Raising a lower bound with many small moment matrices: 8 electrons in 7 orbitals of aniline with its N–H8 and N–H9 bonds stretched to 1.80 Å

Aniline (C₆H₇N, SMILES Nc1ccccc1, with its heavy atoms numbered from the left), with its N–H8 and N–H9 bonds stretched from 1.01 to 1.80 Å. Bond lengths in Å: C2–C3, C2–C7 1.39; C6–C7 1.38. We keep 8 electrons in 7 localized RHF/6-31G orbitals, and freeze the other 42. Filled in the mean field: 1 = sp(N), 2 = σ(N–H8), 3 = σ(N–H9), 4 = π(C2–C7–C6). Empty: 5 = σ*(N–H8), 6 = σ*(N–H9), 7 = π*(C3–C2–C7).

Let a_p and b_p remove an up and a down electron from orbital p, and E_pq = a_p†a_q + b_p†b_q. Then H = Σ h_pq E_pq + ½ Σ (pq|rs) (E_pq E_rs − δ_qr E_ps) is defined by these rounded integrals, with h_pq = h_qp and (pq|rs) = (qp|rs) = (rs|pq). Any others are set to zero. That can drop small repulsion integrals. With that and the rounding, this H is only a model of the active space. Energies are in millihartree.
h11 = −3505, h22 = −2853, h33 = −2883, h44 = −1927, h55 = −2562, h66 = −2589, h77 = −1844, h12 = −110, h13 = −121, h14 = 60, h15 = −68, h16 = −80, h17 = 201, h23 = −144, h24 = −59, h25 = −611, h26 = 24, h27 = −123, h34 = −54, h35 = 35, h36 = −587, h37 = −124, h45 = −26, h46 = −20, h47 = 128, h56 = 127, h57 = −124, h67 = −123
(11|11) = 774, (11|22) = 448, (11|33) = 448, (11|44) = 200, (11|55) = 448, (11|66) = 448, (11|77) = 293, (22|22) = 492, (22|33) = 350, (22|44) = 178, (22|55) = 493, (22|66) = 338, (22|77) = 251, (33|33) = 492, (33|44) = 193, (33|55) = 338, (33|66) = 493, (33|77) = 251, (44|44) = 392, (44|55) = 173, (44|66) = 187, (44|77) = 335, (55|55) = 532, (55|66) = 332, (55|77) = 240, (66|66) = 532, (66|77) = 240, (77|77) = 439
(12|12) = 37, (13|13) = 37, (15|15) = 38, (16|16) = 38, (17|17) = 24, (23|23) = 20, (25|25) = 174, (26|26) = 16, (35|35) = 16, (36|36) = 174, (47|47) = 62, (56|56) = 18
(11|15) = 17, (11|16) = 17, (11|17) = −96, (11|23) = 22, (11|25) = 166, (11|26) = −15, (11|27) = 36, (11|35) = −15, (11|36) = 166, (11|37) = 36, (11|47) = −33, (11|56) = −50, (11|57) = 36, (11|67) = 36, (22|12) = 34, (22|15) = 31, (22|17) = −32, (22|23) = 20, (22|25) = 38, (22|26) = −14, (22|27) = 34, (22|35) = 21, (22|36) = 110, (22|37) = 27, (22|45) = 18, (22|47) = −30, (22|56) = −16, (22|57) = 27, (22|67) = 27, (33|13) = 34, (33|16) = 31, (33|17) = −32, (33|23) = 20, (33|25) = 110, (33|26) = 21, (33|27) = 27, (33|35) = −14, (33|36) = 38, (33|37) = 34, (33|46) = 15, (33|47) = −22, (33|56) = −16, (33|57) = 27, (33|67) = 27, (44|17) = 18, (44|25) = 32, (44|27) = −16, (44|36) = 21, (44|37) = −16, (44|45) = −21, (44|46) = −18, (44|47) = 36, (55|12) = 29, (55|15) = 29, (55|17) = −35, (55|26) = −20, (55|27) = 33, (55|35) = 20, (55|36) = 112, (55|37) = 26, (55|45) = 23, (55|47) = −25, (55|56) = −18, (55|57) = 24, (55|67) = 25, (66|13) = 29, (66|16) = 29, (66|17) = −35, (66|25) = 112, (66|26) = 20, (66|27) = 26, (66|35) = −20, (66|37) = 33, (66|46) = 19, (66|47) = −19, (66|56) = −18, (66|57) = 25, (66|67) = 24, (77|12) = −12, (77|13) = −12, (77|17) = 15, (77|23) = 16, (77|24) = 16, (77|25) = 57, (77|27) = −20, (77|34) = 15, (77|36) = 57, (77|37) = −20, (77|45) = −14, (77|46) = −13, (77|47) = −46, (77|56) = −14
(12|15) = 35, (13|16) = 35, (15|16) = −12, (17|25) = −21, (17|36) = −21, (23|25) = 27, (23|36) = 27, (24|25) = 14, (25|27) = 14, (25|35) = −14, (25|36) = 60, (25|37) = 15, (25|56) = −26, (25|57) = 21, (25|67) = 14, (26|36) = −14, (26|56) = 12, (27|36) = 15, (34|36) = 13, (35|56) = 12, (36|37) = 14, (36|47) = −13, (36|56) = −26, (36|57) = 14, (36|67) = 21

E₀ is the lowest energy of this finite-basis H for 8 electrons with total spin 0. ⟨H⟩ is linear in the moments γ_pq = ⟨E_pq⟩ and Γ(pq|rs) = ⟨E_pq E_rs⟩ − δ_qr γ_ps, the spin-free one- and two-electron reduced density matrices (RDMs). As H is real, we can take the state to be real, with γ_pq = γ_qp and Γ(pq|rs) = Γ(rs|pq) = Γ(qp|sr). Minimizing ⟨H⟩ over all values of the moments that meet a chosen set of necessary conditions is a semidefinite program, and gives a lower bound (the variational 2-RDM method, or bootstrap).

Our operators are the excitations E_pq, the triplet excitations M_pq = √6 b_p†a_q, the singlet pairs S_pq = b_q a_p + b_p a_q, the triplet pairs T_pq = √6 a_q a_p, the hole pairs S† and T†, and c_p = √2 a_p and c†. The square roots only clear fractions. Averaging a state over all directions of its spin leaves γ and Γ unchanged, so we always do so, for trial states too. Then γ and Γ determine the averages of our operators' products. Normal ordering gives
⟨E_pq†E_rs⟩ = δ_pr γ_qs + Γ(qp|rs)
⟨S_pq†S_rs⟩ = Γ(pr|qs) + Γ(ps|qr)

The N-representability conditions that we impose are:
- Sum rules, two for the number of electrons and one for the total spin: Σ γ_pp = 8, Σ_r Γ(pq|rr) = 7γ_pq and Σ_r Γ(pr|rq) = −2γ_pq.
- Box bounds: 0 ≤ γ_pp ≤ 2, 0 ≤ Γ(pp|qq) ≤ 4, and any other γ is within ±1 and Γ within ±2.
- ⟨A†A⟩ ≥ 0 for each single operator A above.
- The square O†O has ⟨O†O⟩ ≥ 0 for every real combination O of the operators in a chosen basis, so that their moment matrix ⟨A†B⟩ is positive semidefinite. It has a block for each type of operator, and the constant 1 counts as type E. Complete blocks give the P (S, T), Q (S†, T†) and G (E, M) conditions.

This H is small enough to diagonalize, so we do that first. To make a trial state, we take the main kets of the exact lowest state, and optimize and round their amplitudes. This trial state, which we don't normalize, gives an upper bound. In its kets, pq creates the singlet pair a_p†b_q† + a_q†b_p†, and pp creates a_p†b_p†.
ψ = 100|11 22 33 44⟩ − 29|11 22 44 66⟩ − 29|11 33 44 55⟩ + 9|11 44 55 66⟩ + 8|11 22 33 45⟩ + 8|11 22 33 46⟩ − 6|11 22 33 77⟩ − 6|11 22 35 44⟩ − 4|11 22 36 44⟩ − 4|11 26 33 44⟩ − 4|13 22 44 66⟩ + 4|16 22 33 44⟩ − 3|11 22 34 66⟩ − 3|11 23 44 55⟩ − 3|11 23 44 66⟩ − 3|11 24 33 55⟩ − 3|11 25 33 44⟩ − 3|11 25 36 44⟩ − 3|12 33 44 55⟩ − 3|22 33 44 55⟩ − 3|22 33 44 66⟩ − 2|11 22 33 47⟩ − 2|11 22 45 66⟩ + 2|11 22 66 77⟩ + 2|11 25 44 66⟩ + 2|11 26 44 55⟩ − 2|11 33 46 55⟩ + 2|11 33 55 77⟩ + 2|11 35 44 66⟩ + 2|11 36 44 55⟩ − 2|17 22 33 44⟩ + |11 22 33 57⟩ + |11 22 33 67⟩ − |11 22 37 46⟩ + |11 23 44 56⟩ − |11 23 45 66⟩ − |11 23 46 55⟩ + |11 24 33 57⟩ − |11 25 37 44⟩ − |11 27 36 44⟩ + |11 33 47 55⟩ + |12 44 55 66⟩ + |13 44 55 66⟩ + |15 22 33 44⟩ − |16 33 44 55⟩ + |17 22 36 44⟩ + |17 25 33 44⟩ + |22 33 44 56⟩
Its energy is U ≈ −13233.643, and its correlation energy, counted from its first ket, is 128. The orbitals hold 1.99, 1.83, 1.83, 1.97, 0.19, 0.19 and 0.01 electrons, each rounded separately. By the gap we mean U minus the lower bound, and by a gain or loss a rise or fall of the lower bound. We also solve with complete blocks beforehand, and use that bound and E₀ to judge our progress and decide when to stop.

We start with these operators in the basis:
Complete blocks: M, S†, T†
The bound is then −13595.

Small matrices are cheaper than large ones, so instead of enlarging that basis we now choose small sets of operators of one type, and require each set's own moment matrix to be positive semidefinite. Sets may overlap. A step can start a new set, extend one, or merge two, and its cost is the number of new entries below the diagonal. At each step we look for moves that would rule out the current minimizer, and shortlist them by cheap estimates that use ψ. We try each candidate by solving again, and keep the one that gains most for its cost. Those that we show or work through are picked afterwards: the best of each sort of move, and a random sample of the others. Choices are made before rounding, and ties or very near ties are broken arbitrarily. Gains, losses and computed bounds follow from the rounded gaps, so a very small gain or loss shows as zero. Moments, matrix entries, weights and other diagnostics are each rounded from unrounded values, so they can disagree in the last digits, or show as zero when small. Numbers are computed in floating point unless they are called proved. Proved bounds are rounded outwards, and the windows between them come from the printed numbers, as do percentages. By the minimizer we mean the optimal moments, taken near their analytic centre if they aren't unique.

Steps 1 to 3, showing only what we keep:
step | gap | choice | cost | gain
1 | 361 | start {S17, S77} | 1 | 11
2 | 350 | start {S22, S55} | 1 | 5
3 | 345 | add S27 to {S17, S77} | 2 | 5

Step 4. The gap is 340. We try 18 candidates, and show 7.
The off-diagonal moments that lower the minimizer's energy most, relative to ψ, are γ36 = 0.03 (−0.05 in ψ; coefficient −1174 in ⟨H⟩, counting every term with this moment), Γ(25|36) = −0.85 (−0.13 in ψ; coefficient 120 in ⟨H⟩), Γ(25|66) = −0.26 (−0.01 in ψ; coefficient 224 in ⟨H⟩) and γ25 = 0.01 (−0.04 in ψ; coefficient −1222 in ⟨H⟩).
The minimizer has Γ(36|66) = 0.16 (0.02 in ψ; coefficient 0 in ⟨H⟩), Γ(16|66) = −0.12 (−0.01 in ψ; coefficient 58 in ⟨H⟩), Γ(11|66) = 0.75, Γ(13|66) = 0.21, Γ(16|61) = −0.32, Γ(16|63) = −0.09, Γ(33|66) = 0.36, Γ(36|63) = −0.19 and Γ(66|66) = 0.09. For O = S66 − 0.9 S36 + 0.5 S16,
⟨O†O⟩ = 2Γ(66|66) + 0.81[Γ(33|66) + Γ(36|63)] + 0.25[Γ(11|66) + Γ(16|61)] − 3.6Γ(36|66) + 2Γ(16|66) − 0.9[Γ(13|66) + Γ(16|63)] = 0.18 + 0.14 + 0.11 − 0.58 − 0.24 − 0.11 = −0.50, against 0.30 in ψ.
candidate | a violated O | ⟨O†O⟩ | in ψ | cost | gain
add S37 to {S17, S27, S77} | S77 − 0.6 S37 + 0.3 S17 | −0.17 | 0.019 | 3 | 5
add S57 to {S17, S27, S77} | S77 − 0.5 S57 + 0.4 S17 | −0.092 | 0.018 | 3 | 2
start {E36, E52} | E36 + 0.6 E52 | −0.15 | 0.68 | 1 | 1
start {E66, E77} | E66 − E77 | −0.25 | 0.37 | 1 | 1
start {S15, S25, S55} | S25 − S55 − 0.7 S15 | −0.33 | 0.36 | 3 | 1
start {S16, S36, S66} | S66 − 0.9 S36 + 0.5 S16 | −0.50 | 0.30 | 3 | 3
start {S33, S66} | S66 + 0.4 S33 | −0.22 | 0.085 | 1 | 2
We start {S33, S66}.

The dual solution is a certificate: it writes ⟨H⟩ as the bound plus nonnegative terms, such as weighted squares. A term's slack is its value in ψ, so the slacks add up to the gap and show where the bound, or ψ, falls short. In a tight certificate, an operator's square can therefore have a large weight only if the operator nearly annihilates ψ. A certificate's split into squares isn't unique, so squares that we quote in different places can come from different splits.

Step 5. The gap is 338. We try 18 candidates, and show 6.
Slack in each block or other part of the certificate, leaving out any that rounds to zero: M 86, S 4, S† 100, T† 148.
Terms with most slack, taking at most one from each block: the square of T23† + 0.9 T26† − 0.88 T35† + 0.65 T56† + … with weight 33 has 117; the square of S25† + 0.84 S36† − 0.71 S26† − 0.66 S35† + … with weight 31 has 30.
The minimizer has Γ(37|77) = 0.162 (0.00 in ψ; coefficient −40 in ⟨H⟩), Γ(33|77) = 0.51, Γ(37|73) = −0.08 and Γ(77|77) = 0.071. For O = S77 − 0.7 S37,
⟨O†O⟩ = 2Γ(77|77) + 0.49[Γ(33|77) + Γ(37|73)] − 2.8Γ(37|77) = 0.142 + 0.211 − 0.454 = −0.101, against 0.019 in ψ.
candidate | a violated O | ⟨O†O⟩ | in ψ | cost | gain
merge {S22, S55} and {S33, S66} | S55 + S66 + 0.4 S33 + 0.3 S22 | −0.30 | 0.13 | 4 | 2
merge {S17, S27, S77} and {S33, S66} | S66 + 0.7 S77 + 0.4 S33 | −0.17 | 0.092 | 6 | 3
add S37 to {S17, S27, S77} | S77 − 0.6 S37 + 0.3 S17 | −0.18 | 0.019 | 3 | 6
start {E17, E36, E52} | E36 − 0.8 E17 + 0.8 E52 | −0.79 | 1.1 | 3 | 7
start {E25, E47, E63} | E25 + 0.7 E63 − 0.6 E47 | −0.50 | 0.86 | 3 | 3
start {S37, S77} | S77 − 0.7 S37 | −0.10 | 0.019 | 1 | 1
We start {E17, E36, E52}.

Step 6. The gap is 331. We try 18 candidates, and show 4.
candidate | a violated O | ⟨O†O⟩ | in ψ | cost | gain
add E63 to {E17, E36, E52} | E17 − E36 − 0.7 E63 − 0.6 E52 | −1.0 | 0.84 | 3 | 16
add S37 to {S17, S27, S77} | S77 − 0.6 S37 + 0.3 S17 | −0.19 | 0.019 | 3 | 5
start {S17, S37, S77} | S77 − 0.6 S37 + 0.3 S17 | −0.19 | 0.019 | 3 | 3
start {S37, S47, S77} | S77 − 0.6 S37 + 0.6 S47 | −0.21 | 0.024 | 3 | 1
We add E63 to {E17, E36, E52}.

Step 7. The gap is 315. We try 19 candidates, and show 7.
The minimizer has Γ(25|55) = 0.16 (0.02 in ψ; coefficient 0 in ⟨H⟩), Γ(25|52) = −0.29 (−0.02 in ψ; coefficient 174 in ⟨H⟩), Γ(22|22) = 1.34, Γ(22|25) = 0.02, Γ(22|55) = 0.52, Γ(25|25) = −0.44 and Γ(55|55) = 0.15. For O = S55 − 0.7 S25 + 0.3 S22,
⟨O†O⟩ = 2Γ(55|55) + 0.49[Γ(22|55) + Γ(25|52)] + 0.18Γ(22|22) − 2.8Γ(25|55) + 1.2Γ(25|25) − 0.84Γ(22|25) = 0.30 + 0.11 + 0.24 − 0.45 − 0.53 − 0.02 = −0.35, against 0.051 in ψ.
candidate | a violated O | ⟨O†O⟩ | in ψ | cost | gain
add E25 to {E17, E36, E52, E63} | E25 − 0.8 E17 + 0.5 E52 + 0.5 E63 | −0.49 | 0.44 | 4 | 16
add S25 to {S22, S55} | S55 − 0.7 S25 + 0.3 S22 | −0.35 | 0.051 | 2 | 3
start {E15, E55, E77} | E77 − 0.9 E15 − 0.9 E55 | −0.48 | 0.30 | 3 | 2
start {E44, E66, E77} | E66 − 0.9 E77 − 0.3 E44 | −0.60 | 0.50 | 3 | 5
start {E66, E77} | E77 − 0.9 E66 | −0.30 | 0.30 | 1 | 1
start {S15, S25, S55} | S55 − 0.9 S25 + 0.7 S15 | −0.46 | 0.36 | 3 | 2
start {T17, T47, T57} | T47 − 0.4 T57 + 0.3 T17 | −0.24 | 0.009 | 3 | 0
We add E25 to {E17, E36, E52, E63}.

Step 8. The gap is 299.1. We try 21 candidates, and show 7.
candidate | a violated O | ⟨O†O⟩ | in ψ | cost | gain
merge {S22, S55} and {S33, S66} | S66 + 0.7 S55 + 0.3 S33 | −0.22 | 0.21 | 4 | 2.9
add E44 to {E17, E25, E36, E52, E63} | E36 + 0.9 E25 − 0.6 E44 + 0.6 E63 + 0.5 E52 | −0.45 | 2.0 | 5 | 15.6
add E66 to {E17, E25, E36, E52, E63} | E25 + 0.7 E66 + 0.5 E52 | −0.21 | 0.25 | 5 | 3.5
start {E36, E55, E77} | E55 − E77 + 0.8 E36 | −1.0 | 0.45 | 3 | 4.8
start {E44, E55, E77} | E55 − 0.9 E77 − 0.4 E44 | −0.66 | 0.70 | 3 | 6.1
start {E55, E77} | E77 − 0.9 E55 | −0.28 | 0.30 | 1 | 1.2
start {E66, E77} | E77 − 0.9 E66 | −0.24 | 0.30 | 1 | 1.0
We add E44 to {E17, E25, E36, E52, E63}.

Step 9. The gap is 283.5. We try 20 candidates, and show 8.
candidate | a violated O | ⟨O†O⟩ | in ψ | cost | gain
merge {S22, S55} and {S33, S66} | S66 + 0.8 S55 + 0.3 S33 | −0.40 | 0.26 | 4 | 4.6
add E11 to {E17, E25, E36, E44, E52, E63} | E44 − 0.9 E36 − 0.8 E11 − 0.5 E63 | −0.90 | 0.38 | 6 | 49.8
add E71 to {E17, E25, E36, E44, E52, E63} | E17 − 0.8 E25 − 0.8 E36 − 0.5 E52 − 0.5 E63 + 0.4 E71 | −0.039 | 0.48 | 6 | 6.1
add S55 to {S33, S66} | S66 + 0.8 S55 + 0.3 S33 | −0.40 | 0.26 | 2 | 3.0
start {E27, E57, E67} | E27 + E57 − 0.9 E67 | −0.91 | 0.021 | 3 | 3.1
start {E36, E55, E77} | E55 − E77 + 0.9 E36 | −1.1 | 0.48 | 3 | 6.3
start {T47, T57, T67} | T47 − 0.4 T57 − 0.4 T67 | −0.30 | 0.008 | 3 | 1.3
start {T47, T67} | T47 − 0.3 T67 | −0.089 | 0.0070 | 1 | 0.2
We add E11 to {E17, E25, E36, E44, E52, E63}.

Step 10. The gap is 233.7. We try 20 candidates, and show 5.
Slack by part: E 18, M 41, S 3, S† 95, T† 77.
Off the diagonal, the energy is lowered most by γ25 = 0.12 (−0.04 in ψ; coefficient −1222 in ⟨H⟩), γ36 = 0.08 (−0.05 in ψ; coefficient −1174 in ⟨H⟩) and Γ(25|66) = −0.34 (−0.01 in ψ; coefficient 224 in ⟨H⟩).
The minimizer has Γ(27|75) = −0.45 (0.00 in ψ; coefficient 0 in ⟨H⟩), Γ(57|76) = 0.42 (0.00 in ψ; coefficient 0 in ⟨H⟩), Γ(27|76) = 0.35 (0.00 in ψ; coefficient 0 in ⟨H⟩), γ77 = 0.43, Γ(27|72) = −0.21, Γ(57|75) = −0.06 and Γ(67|76) = −0.13. For O = E27 + 0.9 E57 − 0.9 E67,
⟨O†O⟩ = [γ77 + Γ(27|72)] + 0.81[γ77 + Γ(57|75)] + 0.81[γ77 + Γ(67|76)] + 1.8Γ(27|75) − 1.8Γ(27|76) − 1.62Γ(57|76) = 0.22 + 0.30 + 0.24 − 0.81 − 0.63 − 0.68 = −1.36, against 0.02 in ψ.
candidate | a violated O | ⟨O†O⟩ | in ψ | cost | gain
merge {S22, S55} and {S33, S66} | S66 + 0.8 S55 + 0.3 S33 | −0.47 | 0.26 | 4 | 5.6
add E77 to {E11, E17, E25, E36, E44, E52, E63} | E77 − 0.8 E11 + 0.8 E44 − 0.5 E25 | −0.52 | 0.076 | 7 | 28.1
add S25 to {S22, S55} | S25 − 0.9 S55 | −0.56 | 0.25 | 2 | 11.2
start {E27, E57, E67} | E27 + 0.9 E57 − 0.9 E67 | −1.4 | 0.02 | 3 | 6.9
start {S25, S55} | S25 − 0.9 S55 | −0.56 | 0.25 | 1 | 5.7
We start {S25, S55}.

Step 11. The gap is 228.0. We try 19 candidates, and show 6.
Terms with most slack: the square of T23† − 0.75 T35† + 0.74 T26† + 0.4 T56† + … with weight 22 has 41; the square of S36† − 0.48 S26† − 0.32 S56† − 0.25 S33† + … with weight 80 has 26.
The minimizer has Γ(36|66) = 0.27 (0.02 in ψ; coefficient 0 in ⟨H⟩), Γ(33|66) = 0.30, Γ(36|63) = −0.14 and Γ(66|66) = 0.13. For O = S36 − 0.9 S66,
⟨O†O⟩ = [Γ(33|66) + Γ(36|63)] + 1.62Γ(66|66) − 3.6Γ(36|66) = 0.16 + 0.21 − 0.97 = −0.60, against 0.22 in ψ.
candidate | a violated O | ⟨O†O⟩ | in ψ | cost | gain
merge {S22, S55} and {S25, S55} | S55 − 0.7 S25 + 0.3 S22 | −0.27 | 0.051 | 1 | 5.5
add S25 to {S22, S55} | S55 − 0.7 S25 + 0.3 S22 | −0.27 | 0.051 | 2 | 5.5
add S66 to {S22, S55} | S55 + 0.7 S66 + 0.3 S22 | −0.40 | 0.20 | 2 | 2.7
add S36 to {S33, S66} | S36 − 0.9 S66 | −0.60 | 0.22 | 2 | 13.2
start {S36, S56, S66} | S36 − 0.9 S66 − 0.4 S56 | −0.78 | 0.21 | 3 | 8.4
start {S36, S66} | S36 − 0.9 S66 | −0.60 | 0.22 | 1 | 6.7
We start {S36, S66}.

Step 12. The gap is 221.3. We try 20 candidates, and show 8.
The minimizer has Γ(56|56) = −0.17 (0.00 in ψ; coefficient 18 in ⟨H⟩), Γ(33|33) = 1.30, Γ(35|35) = −0.06, Γ(36|36) = −0.44, Γ(55|55) = 0.15 and Γ(66|66) = 0.15. For O = S66 + 0.7 S55 + 0.3 S33,
⟨O†O⟩ = 2Γ(66|66) + 0.98Γ(55|55) + 0.18Γ(33|33) + 2.8Γ(56|56) + 1.2Γ(36|36) + 0.84Γ(35|35) = 0.30 + 0.15 + 0.23 − 0.48 − 0.53 − 0.05 = −0.38, against 0.21 in ψ.
candidate | a violated O | ⟨O†O⟩ | in ψ | cost | gain
merge {S22, S55} and {S25, S55} | S55 − 0.8 S25 + 0.4 S22 | −0.35 | 0.12 | 1 | 7.2
merge {S22, S55} and {S33, S66} | S66 + 0.7 S55 + 0.3 S33 | −0.38 | 0.21 | 4 | 4.9
add E77 to {E11, E17, E25, E36, E44, E52, E63} | E77 − 0.8 E11 + 0.8 E44 − 0.5 E25 | −0.72 | 0.076 | 7 | 41.5
add S35 to {S33, S66} | S66 − 0.6 S35 + 0.3 S33 | −0.26 | 0.072 | 2 | 3.1
add S55 to {S33, S66} | S66 + 0.7 S55 + 0.3 S33 | −0.38 | 0.21 | 2 | 2.6
add S36 to {S25, S55} | S55 − 0.9 S25 + 0.8 S36 | −0.25 | 0.32 | 2 | 3.4
start {E27, E57, E67} | E27 + E57 − 0.9 E67 | −1.6 | 0.02 | 3 | 8.6
start {T47, T57, T67} | T47 − 0.7 T57 − 0.7 T67 | −1.1 | 0.01 | 3 | 4.6
We merge {S22, S55} and {S25, S55}.

Step 13. The gap is 214.1. We try 19 candidates, and show 8.
The minimizer has Γ(36|66) = 0.12 (0.02 in ψ; coefficient 0 in ⟨H⟩), Γ(33|33) = 1.27 (1.80 in ψ), Γ(33|36) = 0.06 (−0.07 in ψ; coefficient 76 in ⟨H⟩), Γ(33|66) = 0.37, Γ(36|36) = −0.45, Γ(36|63) = −0.18 and Γ(66|66) = 0.16. For O = S66 − 0.8 S36 + 0.4 S33,
⟨O†O⟩ = 2Γ(66|66) + 0.64[Γ(33|66) + Γ(36|63)] + 0.32Γ(33|33) − 3.2Γ(36|66) + 1.6Γ(36|36) − 1.28Γ(33|36) = 0.32 + 0.12 + 0.41 − 0.38 − 0.72 − 0.08 = −0.33, against 0.12 in ψ.
candidate | a violated O | ⟨O†O⟩ | in ψ | cost | gain
merge {S33, S66} and {S36, S66} | S66 − 0.8 S36 + 0.4 S33 | −0.33 | 0.12 | 1 | 7.8
add E77 to {E11, E17, E25, E36, E44, E52, E63} | E77 − 0.9 E11 + 0.9 E44 | −0.56 | 0.037 | 7 | 44.1
add S36 to {S33, S66} | S66 − 0.8 S36 + 0.4 S33 | −0.33 | 0.12 | 2 | 7.8
add S33 to {S36, S66} | S66 − 0.8 S36 + 0.4 S33 | −0.33 | 0.12 | 2 | 7.8
start {E27, E57, E67} | E27 + E57 − 0.9 E67 | −1.6 | 0.02 | 3 | 9.0
start {E57, E67} | E57 − E67 | −0.31 | 0.019 | 1 | 1.1
start {E73, E75, E76} | E75 − E76 − 0.4 E73 | −0.66 | 0.69 | 3 | 2.4
start {S26, S36, S55} | S55 − 0.9 S26 + 0.9 S36 | −0.55 | 0.34 | 3 | 2.3
We merge {S33, S66} and {S36, S66}.

Steps 14 to 31, showing only what we keep:
step | gap | choice | cost | gain
14 | 206.3 | add E77 to {E11, E17, E25, E36, E44, E52, E63} | 7 | 46.2
15 | 160.1 | add the constant to {E11, E17, E25, E36, E44, E52, E63, E77} | 8 | 15.9
16 | 144.2 | add E27 to {1, E11, E17, E25, E36, E44, E52, E63, E77} | 9 | 16.0
17 | 128.2 | add E57 to {1, E11, E17, E25, E27, E36, E44, E52, E63, E77} | 10 | 17.4
18 | 110.8 | start {S37, S77} | 1 | 1.8
19 | 109.0 | add S23 to {S33, S36, S66} | 3 | 4.4
20 | 104.6 | add S44 to {S37, S77} | 2 | 2.7
21 | 101.9 | add E37 to {1, E11, E17, E25, E27, E36, E44, E52, E57, E63, E77} | 11 | 11.9
22 | 90.0 | add S23 to {S22, S25, S55} | 3 | 4.6
23 | 85.4 | start {E36, E47, E63} | 3 | 2.8
24 | 82.6 | add E56 to {1, E11, E17, E25, E27, E36, E37, E44, E52, E57, E63, E77} | 12 | 10.2
25 | 72.4 | start {T27, T37, T57} | 3 | 2.1
26 | 70.3 | add T17 to {T27, T37, T57} | 3 | 3.1
27 | 67.2 | add E74 to {E36, E47, E63} | 3 | 2.0
28 | 65.2 | add S35 to {S22, S23, S25, S55} | 4 | 1.9
29 | 63.3 | add S15 to {S22, S23, S25, S35, S55} | 5 | 1.9
30 | 61.4 | add S26 to {S23, S33, S36, S66} | 4 | 1.5
31 | 59.9 | add S16 to {S23, S26, S33, S36, S66} | 5 | 2.0

We stop here to keep the program small. We end with 7 sets and 126 entries, for which the bound is −13291.5 and the gap is 57.9:
set | loss if removed
1, E11, E17, E25, E27, E36, E37, E44, E52, E56, E57, E63, E77 | 263
E36, E47, E63, E74 | 6.0
S17, S27, S77 | 0.0
S37, S44, S77 | 2.0
S15, S22, S23, S25, S35, S55 | 47.9
S16, S23, S26, S33, S36, S66 | 37.4
T17, T27, T37, T57 | 4.8
Merging all the sets of each type would take 231 entries and leave a gap of 51.7.

Completing every block, which gives all of P, Q and G, would leave a gap of 14.75. Adding the T1 and T2 conditions as well, ⟨O†O + OO†⟩ ≥ 0 for every cubic O, would leave 5.05.

The sum-of-squares certificate for the conditions that we chose, rounded to rational numbers and verified in exact arithmetic, proves E₀ ≥ −13291.6. These are some of its main squares:
weight | operator | slack
98 | E44 + 0.97 E77 + 0.52 E17 − 1.74 + … | 10
88 | S36† − 0.27 S33† + 0.27 S16† + 0.18 S11† + … | 2
81 | S11† + 0.19 S33† + 0.19 S22† − 0.15 S17† + … | 3
46 | S55 − 0.91 S25 + 0.27 S35 + 0.27 S22 + … | 2
39 | S66 − 0.96 S36 + 0.27 S16 + 0.27 S26 + … | 2
38 | E25 + 0.84 E36 + 0.74 E11 − 1.34 + … | 4
Since S16† puts an electron into the nearly full sp(N), it nearly annihilates ψ, and its square averages to only 0.010 there.
Since S11† puts an electron into the nearly full sp(N), it nearly annihilates ψ, and its square averages to only 0.0064 there.
To see why S55 and S22 go together, note that S55|11 33 44 55⟩ = S22|11 22 33 44⟩. These kets have amplitudes −29 and 100 in ψ, so they cancel in S55 + 0.29 S22. Its square averages to 0.033 in ψ, against 0.33 for S55 alone.

With the trial state, we have proved −13291.6 ≤ E₀ ≤ −13233.6, a window of 58.0, or 45% of ψ's correlation energy. Our earlier diagonalization gave E₀ ≈ −13238.1, so the lower bound is off by 53.5 and the upper by 4.5.